A waveguide of width 3 with one bulge

x | 0 | 2 | 4 | 6 | 12 | 15 | 16
ceiling | 3 | 2 | 1 | −3 | −4 | −7 | −6
floor | 0 | −1 | −3 | −5 | −7 | −8 | −9

Two hard walls run straight between these heights, and level beyond them. Bound the eigenvalues λₙ of −∇² below the continuum.

Bounds are rounded outwards (lower ones down, upper ones up).

The continuum's edge is π²/9 = 1.096623. A cross-section of width w costs at least V = π²/w², so the lowest level of −f″ + Vf is a lower bound. Trial states f(x) times the local transverse ground state instead see W = V + (π²(a² + ab + b²)/3 + (a − b)²/4)/w², where a and b are the floor's and ceiling's slopes. So every level of −f″ + Wf is an upper bound (Born–Huang).

x | w | a, b | Ww²
0 to 2 | 3 | −1/2, −1/2 | 5π²/4 = 12.34
2 to 4 | 3 to 4 | −1, −1/2 | 19π²/12 + 1/16 = 15.69
4 to 6 | 4 to 2 | −1, −2 | 10π²/3 + 1/4 = 33.15
6 to 12 | 2 to 3 | −1/3, −1/6 | 115π²/108 + 1/144 = 10.52
12 to 15 | 3 to 1 | −1/3, −1 | 40π²/27 + 1/9 = 14.73
15 to 16 | 1 to 3 | −1, 1 | 4π²/3 + 1 = 14.16

At the energy edge − κ², the solution that decays on the left starts with f′/f = κ. By Sturm, a level lies lower exactly if f has a node or ends with f′/f < −κ. In unit steps, integrate with each step's least V at κ = 0.41, and with its largest W at κ = 0. The integration carries unrounded values.

to x | w there | least V | f′/f | largest W | f′/f
1 | 3 | 1.097 | 0.410 | 1.371 | 0.252
2 | 3 | 1.097 | 0.410 | 1.371 | 0.409
3 | 7/2 | 0.806 | 0.197 | 1.743 | 0.706
4 | 4 | 0.617 | −0.124 | 1.281 | 0.528
5 | 3 | 0.617 | −0.549 | 3.683 | 1.544
6 | 2 | 1.097 | −0.811 | 8.287 | 2.675
7 | 13/6 | 2.102 | 0.124 | 2.629 | 1.317
8 | 7/3 | 1.813 | 0.743 | 2.240 | 1.096
9 | 5/2 | 1.579 | 0.794 | 1.932 | 0.941
10 | 8/3 | 1.388 | 0.706 | 1.683 | 0.800
11 | 17/6 | 1.229 | 0.596 | 1.479 | 0.666
12 | 3 | 1.097 | 0.483 | 1.310 | 0.533
13 | 7/3 | 1.097 | 0.441 | 2.706 | 1.189
14 | 5/3 | 1.813 | 0.842 | 5.304 | 2.033
15 | 1 | 3.553 | 1.580 | 14.733 | 3.691
16 | 3 | 1.097 | 0.697 | 14.159 | 3.614

The first ends above −0.41 with no node, so no level is below 0.9285. The second fails to show binding. These and finer steps give these levels, where with V only the first is a bound:

step | levels with V | with W
1 | 0.9372 | unbound
1/4 | 1.0154 | unbound
1/32 | 1.0392 | unbound

Neumann cuts at x = 0 and 16 leave level 1 at or above 1.400, so no level lies below the edge. The stepped V also has one spurious level.